# Finding the square that refutes an approximate density matrix: 6 electrons in 6 orbitals of MgC at 5.10 Å

MgC, with its nuclei 5.10 Å apart along z. We keep 6 electrons in 6 localized ROHF/cc-pVDZ orbitals of the triplet, and freeze the other 12. Filled in the mean field: 1 = s(C), 2 = s(Mg). Half filled: 3 = px(C), 4 = py(C). Empty: 5 = pz(C), 6 = pz(Mg).

H = Σ h_pq E_pq + ½ Σ (pq|rs) (E_pq E_rs − δ_qr E_ps), where E_pq = a†_p↑ a_q↑ + a†_p↓ a_q↓. It is defined by these rounded integrals, in millihartree, with h_pq = h_qp and (pq|rs) = (qp|rs) = (rs|pq). Any others are zero.
h11 = −2480, h22 = −948, h33 = −2122, h44 = −2122, h55 = −2163, h66 = −823, h12 = −3, h15 = 20, h16 = 23, h25 = 27, h26 = −84, h56 = 4
(11|11) = 573, (11|22) = 104, (11|33) = 555, (11|44) = 555, (11|55) = 569, (11|66) = 111, (22|22) = 279, (22|33) = 103, (22|44) = 103, (22|55) = 106, (22|66) = 254, (33|33) = 579, (33|44) = 520, (33|55) = 534, (33|66) = 110, (44|44) = 579, (44|55) = 534, (44|66) = 110, (55|55) = 610, (55|66) = 113, (66|66) = 256
(13|13) = 115, (14|14) = 115, (15|15) = 117, (26|26) = 56, (34|34) = 29, (35|35) = 30, (45|45) = 30
(11|16) = −9, (11|25) = −9, (11|26) = 21, (11|56) = 2, (22|12) = −1, (22|15) = −10, (22|16) = 1, (22|25) = 5, (22|56) = 2, (33|16) = −9, (33|25) = −8, (33|26) = 21, (33|56) = 2, (44|16) = −9, (44|25) = −8, (44|26) = 21, (44|56) = 2, (55|16) = −9, (55|25) = −10, (55|26) = 22, (55|56) = 3, (66|15) = −12, (66|16) = 1, (66|25) = 4, (66|26) = −1, (66|56) = 1
(12|15) = −2, (13|36) = −2, (14|46) = −2, (15|16) = 1, (15|26) = −4, (15|56) = −1, (23|35) = −1, (24|45) = −1, (26|56) = 1

Proved bounds are rounded outwards. Means, estimates and other approximate numbers below are rounded one at a time, so a list of them can miss its exact total in the last digit, and one that shows as zero may just be small.

Several common approximations to the lowest energy E of 6 electrons aren't the energy of any state, so they can fall below E. When one does, its one- and two-electron density matrices must give a negative mean to some operator that is really nonnegative. The aim is to find a simple one, a square |A|² = A†A, since the same squares are what a rigorous lower bound would need.

## A trial state

H is small enough to diagonalize numerically, so we use the ground state and its energy to choose a short trial state, allowing up to six configurations and 20 determinants in all. For an upper bound, mix these configurations, where |22↑↑00⟩ means a†_1↑ a†_1↓ a†_2↑ a†_2↓ a†_3↑ a†_4↑ acting on the vacuum, and so on:
φ1 = |22↑↑00⟩
φ2 = |02↑↑20⟩
φ3 = |20↑↑02⟩
The determinant |22↑↑00⟩ has the energy −2·2480 − 2·948 − 2122 − 2122 + 573 + 279 + 4·104 + 2·555 + 2·555 + 2·103 + 2·103 + 520 − 115 − 115 − 29 = −6939. By the Slater–Condon rules, the lower triangle of ⟨φi|H + 6939|φj⟩ is
φ1: 0
φ2: 117, 765
φ3: 56, 0, 283
Take ψ = 100 φ1 − 15 φ2 − 18 φ3. Then ⟨ψ|H + 6939|ψ⟩ = −288783 and ⟨ψ|ψ⟩ = 10549, so E ≤ −6939 − 288783/10549 ≤ −6966.3.

## Three approximations

For each excited configuration φk, let v be its matrix element with φ1, d its diagonal element in the matrix above, and s = ⟨φk|φk⟩. Second-order (Epstein–Nesbet) perturbation theory gives it the amplitude −v/d and lowers the energy by v²/d. Treating the excitations as independent solves each 2 × 2 problem with φ1 exactly, which lowers the energy by √((d/2s)² + v²/s) − d/2s. The coupled electron pair approximation CEPA(0) keeps the couplings between the excitations, and solves Σ_l K_kl t_l = −v_k, with K the excited configurations' block of the matrix above. Each excitation then lowers the energy by −v t. We confine all three methods to these configurations, which we picked from the single and double excitations of φ1 in the ground state.

| configuration | v | d | s | second order | independent | CEPA(0) t | −v t |
| --- | --- | --- | --- | --- | --- | --- | --- |
| φ2 | 117 | 765 | 1 | 17.9 | 17.5 | −0.153 | 17.9 |
| φ3 | 56 | 283 | 1 | 11.1 | 10.7 | −0.198 | 11.1 |

The energies are about −6968.0 from second-order perturbation theory, −6967.2 from independent excitations and −6968.0 from CEPA(0). Diagonalizing gives E ≈ −6967.3 (computed, not proved), so two of them are too low. Consider second-order perturbation theory.

## Its density matrices

For u = φ1 + t φk, and E₁ the energy of φ1, ⟨u|H − E₁|u⟩ is 2tv + t²d, which is −v²/d at t = −v/d. So the method's energy is Σ w ⟨u|H|u⟩ for these unnormalized vectors u and weights w, with the amplitudes rounded:
u1 = φ1 − 0.153 φ2, with w = 1
u2 = φ1 − 0.198 φ3, with w = 1
u3 = φ1, with w = −1.062613
The last weight makes Σ w ⟨u|u⟩ = 1. With these rounded amplitudes, taking the means of all one- and two-electron operators by the same rule gives the energy −6968.0 and the occupations (1.953, 1.922, 1.000, 1.000, 0.047, 0.078), after rounding. Only φ1 has a negative weight. So a square can be negative only if it is smaller on the other vectors, taken together, than on φ1, for their lengths.

## The search

Let P_pp = a_p↓ a_p↑ and P_pq = a_q↓ a_p↑ + a_p↓ a_q↑ remove singlet pairs, let R_pq = (√2 a_q↑ a_p↑, a_q↓ a_p↑ + a_q↑ a_p↓, √2 a_q↓ a_p↓) remove a triplet pair, and let S_pq = ½ a_p† σ a_q, with σ the Pauli matrices. Write P12 for P_pq with p = 1 and q = 2, and so on, and sum a vector's square over its components. Squares of the P and R make up the D condition, those of their adjoints the Q condition, and those of the E and S the G condition. In each of the six types P, R, P†, R†, E and S, start from an operator A that annihilates φ1, and an operator B that takes φ1, or another configuration, to the same place as A takes an excited configuration. The mean of |A + cB|² is least at c = −⟨A†B⟩/⟨B†B⟩, where it is ⟨A†A⟩ − ⟨A†B⟩²/⟨B†B⟩. To find such pairs, compute these means for every A that annihilates φ1 and every B of its type that doesn't, apart from the E_pp and S_pp.

The table has all eight pairs with |⟨A†B⟩| > 0.02 and ⟨B†B⟩ > 0.1.

| A | B | ⟨A†A⟩ | ⟨A†B⟩ | ⟨B†B⟩ | least mean |
| --- | --- | --- | --- | --- | --- |
| P55 | P11 | 0.0234 | −0.1530 | 0.9766 | −0.0006 |
| P66 | P22 | 0.0392 | −0.1980 | 0.9608 | −0.0016 |
| P11† | P55† | 0.0234 | −0.1530 | 0.9766 | −0.0006 |
| P22† | P66† | 0.0392 | −0.1980 | 0.9608 | −0.0016 |
| E15 | E51 | 0.0468 | −0.3060 | 1.9532 | −0.0011 |
| E26 | E62 | 0.0784 | −0.3960 | 1.9216 | −0.0032 |
| S15 | S51 | 0.03511 | 0.22950 | 1.46489 | −0.0008 |
| S26 | S62 | 0.0588 | 0.2970 | 1.4412 | −0.0024 |

An operator can take part in several excitations, and then it needs a partner for each. So in each type, take up to ten operators from the leading pairs, and try every set of two to four of them that has an A and a B and is connected by means above 0.02 in size. The best set is the one whose matrix of means ⟨X†Y⟩ has the lowest eigenvalue, after a penalty for each extra operator. Of the eight sets tried, the best in each type has only two operators.

## A negative square

Among the best sets of each type, the most negative eigenvalue is about −0.0031, and comes from moving an electron. Rounding its eigenvector gives the square
|E26 + 0.21 E62|²
Its matrix elements ⟨u|·|u⟩ in u1, u2 and u3 are about 0.09026, 0.00029 and 0.08820. With their weights these add up to about −0.00317, and exact arithmetic confirms that the sum is negative. In ψ, which is a real state, the same square has the mean 0.00359.

## Result

So it is proved that no state, pure or mixed, has these density matrices: they break the G condition. The lowest eigenvalues of the whole D, Q and G matrices, in these operators, are about −0.0015, −0.0015 and −0.0031. Imposing all three conditions and minimizing gives a lower bound of about −6978.5 (computed, not proved), which is 10.5 below the approximate energy. So these squares rule out the method's density matrices, but this bound doesn't rule out its energy.

# The same method for 6 electrons in 6 orbitals of the molecule SC1C=N1 with its S–C2 bond stretched to 3.65 Å

The molecule C₂H₃NS (SMILES SC1C=N1, with its heavy atoms numbered from the left), with its S–C2 bond stretched from 1.80 to 3.65 Å. Bond lengths in Å: C2–C3 1.45; C2–N 1.49. We keep 6 electrons in 6 delocalized RHF/6-31G orbitals, named by their main parts, and freeze the other 32. Filled in the mean field: 1 = σ(C2–N) + σ(C2–C3), 2 = σ(C2–N) − σ(C2–C3), 3 = σ(S–C2). Empty: 4 = σ*(S–C2), 5 = σ*(C2–N) − σ*(C2–C3), 6 = σ*(C2–N) + σ*(C2–C3). Only the repulsion integrals that round to at least 30 millihartree in size are kept, and the mean field of the others is included in h.

H = Σ h_pq E_pq + ½ Σ (pq|rs) (E_pq E_rs − δ_qr E_ps), where E_pq = a†_p↑ a_q↑ + a†_p↓ a_q↓. It is defined by these rounded integrals, in millihartree, with h_pq = h_qp and (pq|rs) = (qp|rs) = (rs|pq). Any others are zero.
h11 = −3048, h22 = −2493, h33 = −1504, h44 = −2005, h55 = −1973, h66 = −1939, h16 = −139, h25 = −110, h34 = 487
(11|11) = 615, (11|22) = 527, (11|33) = 221, (11|44) = 387, (11|55) = 523, (11|66) = 572, (22|22) = 509, (22|33) = 221, (22|44) = 374, (22|55) = 501, (22|66) = 507, (33|33) = 333, (33|44) = 297, (33|55) = 223, (33|66) = 225, (44|44) = 405, (44|55) = 384, (44|66) = 396, (55|55) = 551, (55|66) = 487, (66|66) = 609
(12|12) = 121, (15|15) = 71, (16|16) = 111, (25|25) = 124, (26|26) = 49, (34|34) = 124, (56|56) = 54
(11|16) = 50, (11|34) = −135, (22|16) = 45, (22|34) = −129, (33|25) = 30, (33|34) = 41, (44|14) = −30, (44|16) = 68, (44|25) = 54, (44|34) = −86, (55|12) = 55, (55|16) = 40, (55|34) = −134, (55|56) = 44, (66|12) = −60, (66|15) = 56, (66|16) = 57, (66|34) = −140
(12|15) = −50, (12|56) = 67, (15|25) = 50, (15|26) = 32, (16|25) = 76, (16|26) = −42, (16|34) = −31, (16|56) = 30

Several common approximations to the lowest energy E of 6 electrons aren't the energy of any state, so they can fall below E.

## A trial state

H is small enough to diagonalize numerically, so we use the ground state and its energy to choose a short trial state, allowing up to six configurations and 20 determinants in all. For an upper bound, mix these configurations, where |22↑↓00⟩ means a†_1↑ a†_1↓ a†_2↑ a†_2↓ a†_3↑ a†_4↓ acting on the vacuum, and so on:
φ1 = |222000⟩
φ2 = |220200⟩
φ3 = |22↑↓00⟩ − |22↓↑00⟩
φ4 = |202020⟩
φ5 = |↑↑20↓↓⟩ − 2|↑↓20↑↓⟩ + |↑↓20↓↑⟩ + |↓↑20↑↓⟩ − 2|↓↑20↓↑⟩ + |↓↓20↑↑⟩
φ6 = |022002⟩
The determinant |222000⟩ has the energy −2·3048 − 2·2493 − 2·1504 + 615 + 509 + 333 + 4·527 + 4·221 + 4·221 − 2·121 = −8999. By the Slater–Condon rules, the lower triangle of ⟨φi|H + 8999|φj⟩ is
φ1: 0
φ2: 124, 346
φ3: 0, −254, 450
φ4: 124, 0, 0, 1174
φ5: 456, 0, 0, 54, 22236
φ6: 111, 0, 0, 0, 54, 2292
Take ψ = 100 φ1 − 40 φ2 − 17 φ3 − 10 φ4 − 2 φ5 − 5 φ6. Then ⟨ψ|H + 8999|ψ⟩ = −928306 and ⟨ψ|ψ⟩ = 12351, so E ≤ −8999 − 928306/12351 ≤ −9074.1.

## Three approximations

| configuration | v | d | s | second order | independent | CEPA(0) t | −v t |
| --- | --- | --- | --- | --- | --- | --- | --- |
| φ2 | 124 | 346 | 1 | 44.4 | 39.8 | −0.612 | 75.9 |
| φ3 | 0 | 450 | 2 | 0.0 | 0.0 | −0.345 | 0.0 |
| φ4 | 124 | 1174 | 1 | 13.1 | 13.0 | −0.105 | 13.0 |
| φ5 | 456 | 22236 | 12 | 9.4 | 9.3 | −0.0201 | 9.2 |
| φ6 | 111 | 2292 | 1 | 5.4 | 5.4 | −0.048 | 5.3 |

The energies are about −9071.3 from second-order perturbation theory, −9066.5 from independent excitations and −9102.4 from CEPA(0). Diagonalizing gives E ≈ −9094.7 (computed, not proved), so one of them is too low. Consider CEPA(0).

## Its density matrices

The linear equations make ⟨u|H − E₁|u⟩ stationary, for u = φ1 + Σ t φ and E₁ the energy of φ1, and its value is then Σ v t. So the method's energy is Σ w ⟨u|H|u⟩ for these unnormalized vectors u and weights w, with the amplitudes rounded:
u1 = φ1 − 0.612 φ2 − 0.345 φ3 − 0.105 φ4 − 0.02 φ5 − 0.048 φ6, with w = 1
u2 = φ1, with w = −0.630723
With these rounded amplitudes, taking the means of all one- and two-electron operators by the same rule gives the energy −9102.4 and the occupations (1.991, 1.973, 1.013, 0.987, 0.027, 0.009), after rounding. Only φ1 has a negative weight. So a square can be negative only if it is smaller on u1 than on φ1, for their lengths.

## The search

Of the 40 pairs with |⟨A†B⟩| > 0.02 and ⟨B†B⟩ > 0.1, the table has the eight with the largest ⟨A†B⟩²/⟨B†B⟩, taking at most two of each type.

| A | B | ⟨A†A⟩ | ⟨A†B⟩ | ⟨B†B⟩ | least mean |
| --- | --- | --- | --- | --- | --- |
| P34 | P33 | 0.47610 | −0.69000 | 0.38741 | −0.7528 |
| P44 | P33 | 0.3745 | −0.6120 | 0.3874 | −0.5923 |
| R24 | R23 | 2.9614 | −0.8032 | 2.9580 | 2.7433 |
| P33† | P44† | 0.3745 | −0.6120 | 0.3874 | −0.5923 |
| P34† | P44† | 0.47610 | 0.69000 | 0.38741 | −0.7528 |
| R35† | R45† | 2.9614 | 0.8032 | 2.9580 | 2.7433 |
| E34 | E43 | 1.2252 | −1.2240 | 1.2509 | 0.0275 |
| S34 | S43 | 0.5618 | 0.9180 | 0.5811 | −0.8884 |

Of the 28 sets tried, the best in each type has only two operators.

## A negative square

Among the best sets of each type, the most negative eigenvalue is about −0.3466, and comes from moving an electron with a spin matrix. Rounding its eigenvector gives the square
|S34 − 0.99 S43|²
Its matrix elements ⟨u|·|u⟩ in u1 and u2 are about 0.24098 and 1.47015. With their weights these add up to about −0.68628, and exact arithmetic confirms that the sum is negative. In ψ, which is a real state, the same square has the mean 0.44335.

## Result

So it is proved that no state, pure or mixed, has these density matrices: they break the G condition. The lowest eigenvalues of the whole D, Q and G matrices, in these operators, are about −0.3319, −0.3319 and −0.6866. Imposing all three conditions and minimizing gives a lower bound of about −9099.5 (computed, not proved), which rules out the approximate energy too, by 2.9.

# The same method for 7 electrons in 6 orbitals of the radical C[C]=S with its C1–H6 bond stretched to 1.30 Å

The radical C₂H₃S (SMILES C[C]=S, with its heavy atoms numbered from the left), with its C1–H6 bond stretched from 1.09 to 1.30 Å. Bond lengths in Å: C2–S 1.57. We keep 7 electrons in 6 localized ROHF/6-31G* orbitals of the doublet, and freeze the other 24. Filled in the mean field: 1 = σ(C1–H6), 2 = π(C2–S), 3 = π′(C2–S). Half filled: 4 = π*(C2–S). Empty: 5 = π*′(C2–S), 6 = σ*(C1–H6). Only the repulsion integrals that round to at least 20 millihartree in size are kept, and the mean field of the others is included in h.

H = Σ h_pq E_pq + ½ Σ (pq|rs) (E_pq E_rs − δ_qr E_ps), where E_pq = a†_p↑ a_q↑ + a†_p↓ a_q↓. It is defined by these rounded integrals, in millihartree, with h_pq = h_qp and (pq|rs) = (qp|rs) = (rs|pq). Any others are zero.
h11 = −2204, h22 = −2275, h33 = −2313, h44 = −2160, h55 = −2141, h66 = −1572, h12 = 13, h13 = −30, h14 = 5, h15 = −24, h16 = −120, h24 = −137, h34 = 1, h35 = −123, h36 = −41, h46 = 6, h56 = −74
(11|11) = 600, (11|22) = 180, (11|33) = 194, (11|44) = 249, (11|55) = 249, (11|66) = 577, (22|22) = 428, (22|33) = 378, (22|44) = 345, (22|55) = 352, (22|66) = 178, (33|33) = 413, (33|44) = 340, (33|55) = 393, (33|66) = 192, (44|44) = 489, (44|55) = 428, (44|66) = 244, (55|55) = 478, (55|66) = 245, (66|66) = 599
(16|16) = 156, (24|24) = 78, (35|35) = 105, (45|45) = 28
(11|15) = −46, (11|24) = 40, (11|35) = 52, (11|36) = 20, (22|16) = 21, (22|24) = −32, (22|35) = −30, (33|15) = 23, (33|16) = 22, (44|15) = 25, (44|16) = 35, (44|24) = 89, (44|35) = 79, (55|15) = 31, (55|16) = 36, (55|24) = 56, (55|35) = 75, (66|15) = −45, (66|24) = 38, (66|35) = 49, (66|36) = 22
(16|56) = −23, (24|35) = 70

Several common approximations to the lowest energy E of 7 electrons aren't the energy of any state, so they can fall below E.

## A trial state

H is small enough to diagonalize numerically, so we use the ground state and its energy to choose a short trial state, allowing up to six configurations and 20 determinants in all. For an upper bound, mix these configurations, where |2↑↑2↓0⟩ means a†_1↑ a†_1↓ a†_2↑ a†_3↑ a†_4↑ a†_4↓ a†_5↓ acting on the vacuum, and so on:
φ1 = |222↑00⟩
φ2 = |022↑02⟩
φ3 = |220↑20⟩
φ4 = |2↑↑2↓0⟩ − |2↑↓2↑0⟩
φ5 = |2↑2200⟩
φ6 = |22↑↑↓0⟩ − |22↓↑↑0⟩
The determinant |222↑00⟩ has the energy −2·2204 − 2·2275 − 2·2313 − 2160 + 600 + 428 + 413 + 4·180 + 4·194 + 2·249 + 4·378 + 2·345 + 2·340 − 78 = −9505. By the Slater–Condon rules, the lower triangle of ⟨φi|H + 9505|φj⟩ is
φ1: 0
φ2: 156, 1237
φ3: 105, 0, 673
φ4: −140, 0, −140, 1454
φ5: 0, 0, 0, 218, 238
φ6: 0, 0, −150, 112, 140, 778
Take ψ = 100 φ1 − 12 φ2 − 13 φ3 + 9 φ4 − 6 φ5 − 3 φ6. Then ⟨ψ|H + 9505|ψ⟩ = −477683 and ⟨ψ|ψ⟩ = 10529, so E ≤ −9505 − 477683/10529 ≤ −9550.3.

## Three approximations

| configuration | v | d | s | second order | independent | CEPA(0) t | −v t |
| --- | --- | --- | --- | --- | --- | --- | --- |
| φ2 | 156 | 1237 | 1 | 19.67 | 19.37 | −0.1261 | 19.67 |
| φ3 | 105 | 673 | 1 | 16.38 | 16.00 | −0.14254 | 14.97 |
| φ4 | −140 | 1454 | 2 | 13.48 | 13.24 | 0.09534 | 13.35 |
| φ5 | 0 | 238 | 1 | 0.00 | 0.00 | −0.071 | 0.00 |
| φ6 | 0 | 778 | 2 | 0.00 | 0.00 | −0.029 | 0.00 |

The energies are about −9554.5 from second-order perturbation theory, −9553.6 from independent excitations and −9553.0 from CEPA(0). Diagonalizing gives E ≈ −9553.8 (computed, not proved), so one of them is too low. Consider second-order perturbation theory.

## Its density matrices

For u = φ1 + t φk, and E₁ the energy of φ1, ⟨u|H − E₁|u⟩ is 2tv + t²d, which is −v²/d at t = −v/d. So the method's energy is Σ w ⟨u|H|u⟩ for these unnormalized vectors u and weights w, with the amplitudes rounded:
u1 = φ1 − 0.126 φ2, with w = 1
u2 = φ1 − 0.156 φ3, with w = 1
u3 = φ1 + 0.096 φ4, with w = 1
u4 = φ1, with w = −2.058644
With these rounded amplitudes, taking the means of all one- and two-electron operators by the same rule gives the energy −9554.5 and the occupations (1.968, 1.982, 1.933, 1.018, 0.067, 0.032), after rounding. Only φ1 has a negative weight. So a square can be negative only if it is smaller on the other vectors, taken together, than on φ1, for their lengths.

## The search

Of the 18 pairs with |⟨A†B⟩| > 0.02 and ⟨B†B⟩ > 0.1, the table has the eight with the largest ⟨A†B⟩²/⟨B†B⟩, taking at most two of each type.

| A | B | ⟨A†A⟩ | ⟨A†B⟩ | ⟨B†B⟩ | least mean |
| --- | --- | --- | --- | --- | --- |
| P55 | P33 | 0.0243 | −0.1560 | 0.9572 | −0.0011 |
| P66 | P11 | 0.01588 | −0.12600 | 0.98412 | −0.0003 |
| P33† | P55† | 0.0243 | −0.1560 | 0.9572 | −0.0011 |
| R23† | R45† | 0.02765 | −0.28800 | 2.87170 | −0.0012 |
| E35 | E42 | 0.08554 | −0.19200 | 0.98157 | 0.0480 |
| E35 | E53 | 0.0855 | −0.3120 | 1.9513 | 0.0356 |
| S16 | S61 | 0.0238 | 0.1890 | 1.4762 | −0.0004 |
| S35 | S53 | 0.0365 | 0.2340 | 1.4358 | −0.0016 |

Of the 21 sets tried, here is the best in each type, unless it has only two operators, with the lower triangle of its matrix of means.

For moving an electron:
E24: 0.0184
E35: 0.0000, 0.0855
E42: 0.0000, −0.1920, 0.9816
E53: −0.1920, −0.3120, 0.0000, 1.9513
Before rounding, its lowest eigenvalue is about −0.0303.

## A negative square

Among the best sets of each type, the most negative eigenvalue is about −0.0303, and comes from moving an electron. Rounding its eigenvector gives the square
|E24 + E35 + 0.19 E42 + 0.25 E53|²
Its matrix elements ⟨u|·|u⟩ in u1, u2, u3 and u4 are about 0.16366, 0.05465, 0.04974 and 0.16110. With their weights these add up to about −0.06360, and exact arithmetic confirms that the sum is negative. In ψ, which is a real state, the same square has the mean 0.02333.

## Result

So it is proved that no state, pure or mixed, has these density matrices: they break the G condition. The lowest eigenvalues of the whole D, Q and G matrices, in these operators, are about −0.0011, −0.0012 and −0.0303. Imposing all three conditions and minimizing gives a lower bound of about −9555.9 (computed, not proved), which is 1.4 below the approximate energy. So these squares rule out the method's density matrices, but this bound doesn't rule out its energy.

# The same method for 7 electrons in 6 orbitals of the radical C[C]=S with its C1–H6 bond stretched to 1.90 Å

The radical C₂H₃S (SMILES C[C]=S, with its heavy atoms numbered from the left), with its C1–H6 bond stretched from 1.09 to 1.90 Å. Bond lengths in Å: C2–S 1.57. We keep 7 electrons in 6 localized ROHF/6-31G* orbitals of the doublet, and freeze the other 24. Filled in the mean field: 1 = σ(C1–H6), 2 = π(C2–S), 3 = π′(C2–S). Half filled: 4 = π*(C2–S). Empty: 5 = π*′(C2–S), 6 = σ*(C1–H6). Only the repulsion integrals that round to at least 20 millihartree in size are kept, and the mean field of the others is included in h.

H = Σ h_pq E_pq + ½ Σ (pq|rs) (E_pq E_rs − δ_qr E_ps), where E_pq = a†_p↑ a_q↑ + a†_p↓ a_q↓. It is defined by these rounded integrals, in millihartree, with h_pq = h_qp and (pq|rs) = (qp|rs) = (rs|pq). Any others are zero.
h11 = −1861, h22 = −2260, h33 = −2296, h44 = −2131, h55 = −2104, h66 = −1604, h12 = 18, h13 = −67, h14 = 9, h15 = −113, h16 = −151, h24 = −127, h34 = 1, h35 = −109, h36 = 38, h45 = 1, h56 = −76
(11|11) = 460, (11|22) = 172, (11|33) = 188, (11|44) = 233, (11|55) = 235, (11|66) = 470, (22|22) = 428, (22|33) = 376, (22|44) = 343, (22|55) = 350, (22|66) = 174, (33|33) = 409, (33|44) = 340, (33|55) = 390, (33|66) = 189, (44|44) = 491, (44|55) = 425, (44|66) = 234, (55|55) = 470, (55|66) = 236, (66|66) = 514
(16|16) = 157, (24|24) = 76, (35|35) = 104, (45|45) = 27
(11|15) = −39, (11|24) = 35, (11|35) = 47, (11|36) = 29, (22|15) = 26, (22|16) = 27, (22|24) = −33, (22|35) = −32, (22|36) = −25, (33|15) = 32, (33|16) = 27, (33|36) = −26, (44|13) = 26, (44|15) = 36, (44|16) = 43, (44|24) = 89, (44|35) = 79, (44|46) = 21, (55|13) = 28, (55|15) = 42, (55|16) = 45, (55|24) = 54, (55|35) = 72, (66|15) = −44, (66|24) = 35, (66|35) = 45, (66|36) = 32
(13|16) = 20, (16|56) = −32, (24|35) = 69

Several common approximations to the lowest energy E of 7 electrons aren't the energy of any state, so they can fall below E.

## A trial state

H is small enough to diagonalize numerically, so we use the ground state and its energy to choose a short trial state, allowing up to six configurations and 20 determinants in all. For an upper bound, mix these configurations, where |2↑↑2↓0⟩ means a†_1↑ a†_1↓ a†_2↑ a†_3↑ a†_4↑ a†_4↓ a†_5↓ acting on the vacuum, and so on:
φ1 = |222↑00⟩
φ2 = |022↑02⟩
φ3 = |220↑20⟩
φ4 = |2↑↑2↓0⟩ − |2↑↓2↑0⟩
φ5 = |2↑2200⟩
φ6 = |022↑↑↓⟩ − |022↑↓↑⟩
The determinant |222↑00⟩ has the energy −2·1861 − 2·2260 − 2·2296 − 2131 + 460 + 428 + 409 + 4·172 + 4·188 + 2·233 + 4·376 + 2·343 + 2·340 − 76 = −8968. By the Slater–Condon rules, the lower triangle of ⟨φi|H + 8968|φj⟩ is
φ1: 0
φ2: 157, 582
φ3: 104, 0, 672
φ4: −138, 0, −138, 1460
φ5: 1, 0, 0, 222, 242
φ6: 0, −152, 0, 0, 0, 1263
Take ψ = 100 φ1 − 25 φ2 − 13 φ3 + 9 φ4 − 7 φ5 − 3 φ6. Then ⟨ψ|H + 8968|ψ⟩ = −704877 and ⟨ψ|ψ⟩ = 11023, so E ≤ −8968 − 704877/11023 ≤ −9031.9.

## Three approximations

| configuration | v | d | s | second order | independent | CEPA(0) t | −v t |
| --- | --- | --- | --- | --- | --- | --- | --- |
| φ2 | 157 | 582 | 1 | 42.4 | 39.7 | −0.2785 | 43.7 |
| φ3 | 104 | 672 | 1 | 16.1 | 15.7 | −0.1351 | 14.1 |
| φ4 | −138 | 1460 | 2 | 13.0 | 12.8 | 0.096 | 13.2 |
| φ5 | 1 | 242 | 1 | 0.0 | 0.0 | −0.092 | 0.1 |
| φ6 | 0 | 1263 | 2 | 0.0 | 0.0 | −0.034 | 0.0 |

The energies are about −9039.5 from second-order perturbation theory, −9036.2 from independent excitations and −9039.1 from CEPA(0). Diagonalizing gives E ≈ −9038.5 (computed, not proved), so two of them are too low. Consider CEPA(0).

## Its density matrices

The linear equations make ⟨u|H − E₁|u⟩ stationary, for u = φ1 + Σ t φ and E₁ the energy of φ1, and its value is then Σ v t. So the method's energy is Σ w ⟨u|H|u⟩ for these unnormalized vectors u and weights w, with the amplitudes rounded:
u1 = φ1 − 0.279 φ2 − 0.135 φ3 + 0.096 φ4 − 0.092 φ5 − 0.034 φ6, with w = 1
u2 = φ1, with w = −0.125274
With these rounded amplitudes, taking the means of all one- and two-electron operators by the same rule gives the energy −9039.1 and the occupations (1.840, 1.973, 1.945, 1.027, 0.057, 0.158), after rounding. Only φ1 has a negative weight. So a square can be negative only if it is smaller on u1 than on φ1, for their lengths.

## The search

Of the 38 pairs with |⟨A†B⟩| > 0.02 and ⟨B†B⟩ > 0.1, the table has the eight with the largest ⟨A†B⟩²/⟨B†B⟩, taking at most two of each type.

| A | B | ⟨A†A⟩ | ⟨A†B⟩ | ⟨B†B⟩ | least mean |
| --- | --- | --- | --- | --- | --- |
| P66 | P11 | 0.0778 | −0.2790 | 0.9198 | −0.0068 |
| P11† | P66† | 0.08015 | −0.27900 | 0.91985 | −0.0045 |
| R23† | R45† | 0.02765 | −0.28800 | 2.86117 | −0.0013 |
| R26† | R46† | 0.0807 | −0.2760 | 2.6823 | 0.0523 |
| E16 | E61 | 0.15799 | −0.55800 | 1.83969 | −0.0113 |
| E35 | E42 | 0.0733 | −0.1920 | 0.9731 | 0.0354 |
| S16 | S61 | 0.1185 | 0.4185 | 1.3798 | −0.0084 |
| S35 | S53 | 0.0273 | 0.2025 | 1.4433 | −0.0011 |

Of the 52 sets tried, here is the best in each type, unless it has only two operators, with the lower triangle of its matrix of means.

For adding a singlet pair:
P11†: 0.0802
P66†: −0.2790, 0.9198
P56†: −0.0680, 0.0000, 1.7894
Before rounding, its lowest eigenvalue is about −0.0065.

## A negative square

Among the best sets of each type, the most negative eigenvalue is about −0.0103, and comes from moving an electron. Rounding its eigenvector gives the square
|E16 + 0.3 E61|²
Its matrix elements ⟨u|·|u⟩ in u1 and u2 are about 0.01132 and 0.18000. With their weights these add up to about −0.01123, and exact arithmetic confirms that the sum is negative. In ψ, which is a real state, the same square has the mean 0.01237.

## Result

So it is proved that no state, pure or mixed, has these density matrices: they break the G condition. The lowest eigenvalues of the whole D, Q and G matrices, in these operators, are about −0.0066, −0.0065 and −0.0128. Imposing all three conditions and minimizing gives a lower bound of about −9045.5 (computed, not proved), which is 6.4 below the approximate energy. So these squares rule out the method's density matrices, but this bound doesn't rule out its energy.